Weighted Anderson clusters for the spin-½ Heisenberg ladder with unequal legs

Each cell n ∈ ℤ has spins aₙ and bₙ of length ½ (ħ = 1), and

H = Σₙ [aₙ·aₙ₊₁ + 0.75 bₙ·bₙ₊₁ + 1.5 aₙ·bₙ].

Bound the ground-state energy per cell, e, by sharing each coupling among its copies in a finite cluster, equally and then optimally.

Gaps and percentage ranges come from the printed, rounded bounds, and the ranges are rounded outwards (lower ends down, upper ends up).

If the translates of K add up to H, then e is at least K's lowest level. All bounds are verified and rounded outwards. On the consecutive sites a₁, b₁, a₂, b₂ (written a₁…b₂), equal shares give

K = a₁·a₂ + (3/4) (b₁·b₂ + a₁·b₁ + a₂·b₂).

For total spin 0, with a₁ + b₁ of length 0 or 1, the matrix is [[−9/8, −7√3/16], [−7√3/16, −1/2]]. The sectors of K begin at −(13 + 2√43)/16 ≈ −1.6322 for total spin 0 (2 multiplets), −0.833 for 1 (3) and 0.8125 for 2 (1). So e ≥ −1.633.

On a₁…a₃, equal shares give

K = (1/2) (a₁·a₂ + a₂·a₃) + (3/4) (b₁·b₂ + a₁·b₁ + a₂·b₂).

The sectors of K begin at −1.4601 for total spin ½ (5 multiplets), −0.654 for 3/2 (4) and 0.8125 for 5/2 (1). So e ≥ −1.461.

The lowest multiplet has ⟨a₁·a₂⟩ = −0.38 and ⟨a₂·a₃⟩ = −0.33; ⟨a₁·b₁⟩ = −0.55 and ⟨a₂·b₂⟩ = −0.49. To first order, moving part of a positive coupling to a copy with a higher mean raises the level. Optimizing and rounding gives

K = 0.4 a₁·a₂ + 0.6 a₂·a₃ + 0.75 b₁·b₂ + 0.4 a₁·b₁ + 1.1 a₂·b₂.

The sectors of K begin at −1.4445 for total spin ½, −0.854 for 3/2 and 0.8125 for 5/2. So e ≥ −1.445.

Matrix-product states of bond dimension χ give e ≤ −1.208 (χ = 2), −1.338 (χ = 4), −1.3482 (χ = 8) and −1.3483 (χ = 16 to 48). For 13 of the 22 clusters tried, picked by their results, the table has the lower bound with equal shares, that level's total spin, and the bound with optimized shares. A gap is the distance to −1.3483 as a fraction of |e| ≈ 1.3483.

cluster | spins | states | equal shares | total spin | gap | optimized | gap | time
a₁…b₂ | 4 | 16 | −1.633 | 0 | 21% | −1.633 | 21% | 0.01 s
a₁…a₃ | 5 | 32 | −1.461 | ½ | 8.4% | −1.445 | 7.2% | 0.01 s
b₁…a₄ | 6 | 64 | −1.381 | 1 | 2.4% | −1.379 | 2.3% | 0.01 s
a₁…a₄ | 7 | 128 | −1.406 | ½ | 4.3% | −1.372 | 1.8% | 0.03 s
a₁…b₄ | 8 | 256 | −1.429 | 0 | 6.0% | −1.367 | 1.4% | 0.07 s
a₁…a₅ | 9 | 512 | −1.389 | ½ | 3.0% | −1.3572 | 0.66% | 0.1 s
b₁…a₆ | 10 | 1024 | −1.361 | 1 | 0.94% | −1.3538 | 0.41% | 0.2 s
a₁…a₆ | 11 | 2048 | −1.380 | ½ | 2.4% | −1.3522 | 0.29% | 0.4 s
a₁…b₆ | 12 | 4096 | −1.396 | 0 | 3.5% | −1.3515 | 0.24% | 1 s
a₁…a₇ | 13 | 8192 | −1.374 | ½ | 1.9% | −1.3503 | 0.15% | 2 s
b₁…b₇ | 13 | 8192 | −1.375 | ½ | 2.0% | −1.3505 | 0.16% | 2 s
a₁…b₇ | 14 | 16384 | −1.388 | 0 | 2.9% | −1.3499 | 0.12% | 13 s
b₁…a₈ | 14 | 16384 | −1.3549 | 1 | 0.49% | −1.3499 | 0.12% | 12 s

So −1.3499 ≤ e ≤ −1.3483. The lower bound comes from the row a₁…b₇, by a separate certificate that is not printed. Optimized, b₁…a₆ already beats the −1.3549 of 14 spins with equal shares. On a₁…a₆ optimizing gains 0.0278. With the rest kept equal, reweighting aₙ·aₙ₊₁ alone recovers 3% of the unrounded gain; bₙ·bₙ₊₁ alone, 2%; aₙ·bₙ alone, 57% (separate gains need not add up).

On a₁…b₇, the rounded shares below, listed from left to right, prove e ≥ −1.35231. This cluster's −1.3499 in the table above uses the shares before rounding. At the optimum, some state of the lowest level gives all copies of a term one mean. The means are uncertified.

term | copies' means at equal shares | new shares | common mean at the optimum | trial state
aₙ·aₙ₊₁ | −0.32, −0.28, −0.28, −0.28, −0.28, −0.32 | 0.05, 0.18, 0.27, 0.27, 0.17, 0.06 | −0.257 | −0.253
bₙ·bₙ₊₁ | −0.32, −0.28, −0.28, −0.28, −0.28, −0.32 | 0.04, 0.13, 0.2, 0.21, 0.13, 0.04 | −0.256 | −0.253
aₙ·bₙ | −0.64, −0.56, −0.57, −0.56, −0.57, −0.56, −0.64 | −0.01, 0.16, 0.37, 0.46, 0.36, 0.17, −0.01 | −0.601 | −0.604

The classical energy is −0.8125, so fluctuations deepen it by 65.9 to 66.2%. Linear spin-wave theory gives −1.2313, above [−1.3499, −1.3483].

With coupling J on aₙ·bₙ, the cluster a₁…a₃ has these rounded best shares. The upper bounds use χ ≤ 16.

J | equal-share bound | shares of aₙ·aₙ₊₁ | aₙ·bₙ | e ≥ | e ≤
0.375 | −1.085 | 0.5, 0.5 | 0.1, 0.275 | −1.084 | −0.830
0.75 | −1.157 | 0.5, 0.5 | 0.2, 0.55 | −1.153 | −0.957
2.25 | −1.903 | 0.3, 0.7 | 0.4, 1.85 | −1.881 | −1.834
3 | −2.405 | 0.25, 0.75 | 0.5, 2.5 | −2.383 | −2.357